Density-matrix bounds for NCCHS as the C1–S bond stretches, (6e, 6o)

The model geometry is planar Cs, with these bond lengths in Å: C1–S 1.61; C1–C2 1.43; C2–N 1.16; C1–H 1.10. Angles: C1–C2–N 180°, S–C1–C2 124°, H–C1–C2 114°. From there C1–S is set to r = 1.4, 1.61, 1.9, 2.3, 2.7 and 3.2 Å, the pieces moving rigidly. At each point H is the Coulomb Hamiltonian of 6 electrons in the 6 natural orbitals of a ¹A′ CASSCF/def2-SVP solution, with 15 inner orbitals (13 a′, 2 a″) kept full. This finite model is defined by its integrals in double precision, and its lower bounds say nothing about the continuum.

Orbitals at 1.61 Å (Cs labels; main atomic weights):
1 (a′): σ(C1–H); H 1s 38%, C1 2p 30%, C1 2s 24%
2 (a′): σ(C1–S); S 3p 45%, C1 2p 42%
3 (a″): π(C1–S); S 3p 53%, C1 2p 44%
4 (a″): π*(C1–S); C1 2p 51%, S 3p 46%
5 (a′): σ*(C1–S); S 3p 40%, C1 2s 25%, C1 2p 18%
6 (a′): σ*(C1–H); H 1s 52%, C1 2p 31%

E(r) is H's lowest singlet eigenvalue, in millihartree (mEh) from −528.015 hartree. The correlation energy will mean its depth below the restricted Hartree–Fock solution of H that is reached from Φ, the closed-shell determinant of these orbitals with most weight in that state. How do the lower bounds hold up along this path, and do MP2 or coupled cluster fall below them?

Energy bounds are rounded outwards (lower ones down, upper ones up), and MP2, CCSD and CCSD(T) energies towards E. The bounds' gaps, and the percentages that follow, come from the printed numbers.

⟨H⟩ is linear in the one- and two-electron density matrices (the moments), so its minimum under conditions that every state obeys is a lower bound, here certified in interval arithmetic. The minimizing moments are called the optimum. With annihilators a, occupations n = a†a and their total N, ⟨B†B⟩ ≥ 0 for any linear combination B of monomials aa (D), a†a† (Q) or a†a (G). For aaa (T1) or a†aa (T2), the three-electron terms cancel in ⟨B†B + BB†⟩ ≥ 0. The moments are spin-invariant, and obey the sum rules ⟨X(N − 6)⟩ = ⟨XS_z⟩ = 0 for X = 1 or a†a.

Full CI gives the trial state Ψ (¹A′), which is numerically exact, so the gaps below are the lower bounds' own slack.
r | natural occupations | weight of Φ | correlation energy | E ≤
1.4 Å | 1.99 1.98 1.95 0.05 0.02 0.01 | 0.96 | 64.3 | −13.677
1.61 Å | 1.98 1.98 1.91 0.09 0.02 0.02 | 0.93 | 79.2 | −79.449
1.9 Å | 1.98 1.95 1.82 0.18 0.05 0.02 | 0.88 | 106 | −50.686
2.3 Å | 1.98 1.86 1.58 0.42 0.14 0.02 | 0.73 | 140 | 22.025
2.7 Å | 1.98 1.64 1.27 0.73 0.36 0.02 | 0.51 | 143 | 66.354
3.2 Å | 1.98 1.33 1.08 0.92 0.67 0.02 | 0.31 | 145 | 84.993

Lower bounds, with each gap as a share of the correlation energy:
r | DQ | DQG | DQG+T1 | DQG+T1+T2
1.4 Å | −220 (321%) | −17.66 (6.2%) | −14.482 (1.3%) | −13.797 (0.19%)
1.61 Å | −321 (305%) | −84.81 (6.8%) | −80.671 (1.5%) | −79.660 (0.27%)
1.9 Å | −364 (296%) | −58.60 (7.5%) | −52.87 (2.1%) | −51.187 (0.47%)
2.3 Å | −415 (312%) | 11.80 (7.3%) | 19.07 (2.1%) | 21.052 (0.70%)
2.7 Å | −479 (381%) | 57.96 (5.9%) | 64.368 (1.4%) | 65.733 (0.43%)
3.2 Å | −546 (435%) | 79.91 (3.5%) | 84.242 (0.52%) | 84.871 (0.084%)
mean seconds | 0.04 | 0.08 | 0.1 | 0.6

Next is the DQG optimum, uncertified. An eigenvalue is the least value of a condition's mean square over B with coefficients of norm 1 (– if above −10⁻⁵).
r | DQG gap | largest difference from Ψ's occupations | T1 eigenvalue | T2 eigenvalue | gap closed by T1
1.4 Å | 3.983 | 0.0042 | −0.0036 | −0.0061 | 80%
1.61 Å | 5.361 | 0.0091 | −0.0051 | −0.0084 | 77%
1.9 Å | 7.914 | 0.014 | −0.0089 | −0.015 | 72%
2.3 Å | 10.225 | 0.038 | −0.018 | −0.030 | 71%
2.7 Å | 8.394 | 0.020 | −0.037 | −0.060 | 76%
3.2 Å | 5.083 | 0.059 | −0.056 | −0.094 | 85%

At 1.61 Å, Ψ has the leading weights |222000⟩ 0.935, |220200⟩ 0.036, |211110⟩ 0.010 (digits are occupations of that point's natural orbitals, in order). The DQG optimum violates T1, for example on orbitals 1 [σ(C1–H)], 3 [π(C1–S)] and 4 [π*(C1–S)]. Take B₁ = a₃↑a₁↓a₁↑ and B₂ = a₄↓a₄↑a₃↑ (braces are anticommutators).
rounded mean of | Ψ | DQG
{B₁†, B₁} = n₁↑n₁↓n₃↑ + (1−n₁↑)(1−n₁↓)(1−n₃↑) = 1 − n₁↑ − n₁↓ − n₃↑ + n₁↑n₁↓ + n₁↑n₃↑ + n₁↓n₃↑ | 0.9452 | 0.9460
{B₂†, B₂} = n₃↑n₄↑n₄↓ + (1−n₃↑)(1−n₄↑)(1−n₄↓) | 0.0009 | 0.0000
{B₁†, B₂} = [n₃↑ + (1−n₃↑)]a†₁↑a†₁↓a₄↓a₄↑ = a†₁↑a†₁↓a₄↓a₄↑ | −0.0175 | −0.0425
In the last column B₂ has a mean square of about zero, which by Cauchy–Schwarz leaves no room for such a cross term. For B = B₁ + 14B₂, ⟨B†B + BB†⟩ = 0.9460 + 196×0.0000 − 28×0.0425 = −0.2440, against 0.6316 in Ψ. Alone, this 2×2 block gives E ≥ −84.72, closing 1.7% of the gap.

That optimum also violates T2, for example on orbitals 2 [σ(C1–S)], 4 [π*(C1–S)] and 5 [σ*(C1–S)]. For B = a†₄↓a₅↑a₂↑, {B†, B} = n₂↑(1−n₄↓)n₅↑ + (1−n₂↑)n₄↓(1−n₅↑) = n₄↓ − n₂↑n₄↓ + n₂↑n₅↑ − n₄↓n₅↑ has the mean 0.0022 in Ψ, but −0.0014 in that optimum. Alone, this inequality gives E ≥ −84.78, closing 0.6% of the gap.

At 2.3 Å, where the DQG gap is largest in mEh, Ψ has the leading weights |222000⟩ 0.730, |220200⟩ 0.167, |211110⟩ 0.041. The DQG optimum violates T1, for example on orbitals 2 [σ(C1–S)], 3 [π(C1–S)], 4 [π*(C1–S)] and 5 [σ*(C1–S)]. Take B₁ = a₅↓a₅↑a₂↑ and B₂ = a₅↑a₄↑a₃↓.
rounded mean of | Ψ | DQG
{B₁†, B₁} = n₂↑n₅↑n₅↓ + (1−n₂↑)(1−n₅↑)(1−n₅↓) = 1 − n₂↑ − n₅↑ − n₅↓ + n₂↑n₅↑ + n₂↑n₅↓ + n₅↑n₅↓ | 0.002 | 0.000
{B₂†, B₂} = n₃↓n₄↑n₅↑ + (1−n₃↓)(1−n₄↑)(1−n₅↑) | 0.001 | −0.001
{B₁†, B₂} = −[n₅↑ + (1−n₅↑)]a†₂↑a†₅↓a₄↑a₃↓ = −a†₂↑a†₅↓a₄↑a₃↓ | 0.000 | −0.007
The last column's −0.001 for B₂ is already impossible, and the cross term makes it worse. For B = B₁ + B₂, ⟨B†B + BB†⟩ = 0.000 − 0.001 − 2×0.007 = −0.015, against 0.003 in Ψ. Alone, this 2×2 block gives E ≥ 12.35, closing 5.4% of the gap.

That optimum also violates T2, for example on orbitals 2 [σ(C1–S)], 3 [π(C1–S)], 4 [π*(C1–S)] and 5 [σ*(C1–S)]. Take B₁ = a†₂↓a₄↑a₃↑ and B₂ = a†₄↓a₅↑a₄↑.
rounded mean of | Ψ | DQG
{B₁†, B₁} = (1−n₂↓)n₃↑n₄↑ + n₂↓(1−n₃↑)(1−n₄↑) = n₂↓ − n₂↓n₃↑ − n₂↓n₄↑ + n₃↑n₄↑ | 0.002 | 0.001
{B₂†, B₂} = n₄↑(1−n₄↓)n₅↑ + (1−n₄↑)n₄↓(1−n₅↑) | 0.002 | −0.001
{B₁†, B₂} = −[n₄↑ + (1−n₄↑)]a†₃↑a†₄↓a₅↑a₂↓ = −a†₃↑a†₄↓a₅↑a₂↓ | 0.000 | −0.007
The last column's −0.001 for B₂ is already impossible, and the cross term makes it worse. For B = B₁ + B₂, ⟨B†B + BB†⟩ = 0.001 − 0.001 − 2×0.007 = −0.014, against 0.004 in Ψ. Alone, this 2×2 block gives E ≥ 12.27, closing 4.6% of the gap.

At 3.2 Å, Ψ has the leading weights |222000⟩ 0.310, |220200⟩ 0.246, |211110⟩ 0.199. The DQG optimum violates T1, for example on orbitals 2 [σ(C1–S)], 3 [π(C1–S)], 4 [π*(C1–S)] and 5 [σ*(C1–S)]. Take B₁ = a₄↑a₂↓a₂↑ and B₂ = a₅↑a₃↓a₂↑.
rounded mean of | Ψ | DQG
{B₁†, B₁} = n₂↑n₂↓n₄↑ + (1−n₂↑)(1−n₂↓)(1−n₄↑) = 1 − n₂↑ − n₂↓ − n₄↑ + n₂↑n₂↓ + n₂↑n₄↑ + n₂↓n₄↑ | 0.374 | 0.461
{B₂†, B₂} = n₂↑n₃↓n₅↑ + (1−n₂↑)(1−n₃↓)(1−n₅↑) | 0.134 | 0.017
{B₁†, B₂} = [n₂↑ + (1−n₂↑)]a†₂↓a†₄↑a₅↑a₃↓ = a†₂↓a†₄↑a₅↑a₃↓ | 0.220 | 0.159
In the last column the cross term's size exceeds the Cauchy–Schwarz limit √(0.461×0.017) = 0.089. For B = B₁ − 2B₂, ⟨B†B + BB†⟩ = 0.461 + 4×0.017 − 4×0.159 = −0.107, against 0.030 in Ψ. Alone, this 2×2 block, the better of two tried, gives E ≥ 80.46, closing 11% of the gap.

MP2, CCSD (iterated from the CISD amplitudes) and CCSD(T) are floating-point values for the same H, on the restricted Hartree–Fock solution that Φ relaxes to. A value below a lower bound is marked with the first rung that shows it. A – means that the method was not run, the reference being too poor, or did not converge. Unmarked values lie above E.
r | HOMO–LUMO gap (hartree) | MP2 | CCSD | CCSD(T)
1.4 Å | 0.70 | −0.4 | −13.40 | −13.501
1.61 Å | 0.54 | −62.5 | −78.81 | −79.07
1.9 Å | 0.40 | −27.5 | −48.6 | −49.71
2.3 Å | 0.31 | 96.9 | 33.3 | 9.1 < DQG
2.7 Å | 0.32 | 187.2 | 83.2 | 27.5 < DQG
3.2 Å | 0.36 | 213.5 | – | –
CCSD(T) is below this H's exact energy at 2.3 Å and 2.7 Å, at 2.7 Å by at least 65.733 − 27.5 = 38.233 mEh (27% of the correlation energy).

One point's lower bound and another's upper bound enclose E(3.2 Å) − E(1.61 Å), which the trial energies put at 164.442.
conditions | at least | at most | width over that
DQG | 79.91 − (−79.449) = 159.359 | 84.993 − (−84.81) = 169.803 | 6.4%
DQG+T1 | 84.242 − (−79.449) = 163.691 | 84.993 − (−80.671) = 165.664 | 1.2%
DQG+T1+T2 | 84.871 − (−79.449) = 164.32 | 84.993 − (−79.660) = 164.653 | 0.20%
DQG proves that 1.61 Å is the lowest of these points in this orbital space, whereas DQ cannot rule out 1.4 Å, 1.9 Å, 2.3 Å, 2.7 Å or 3.2 Å.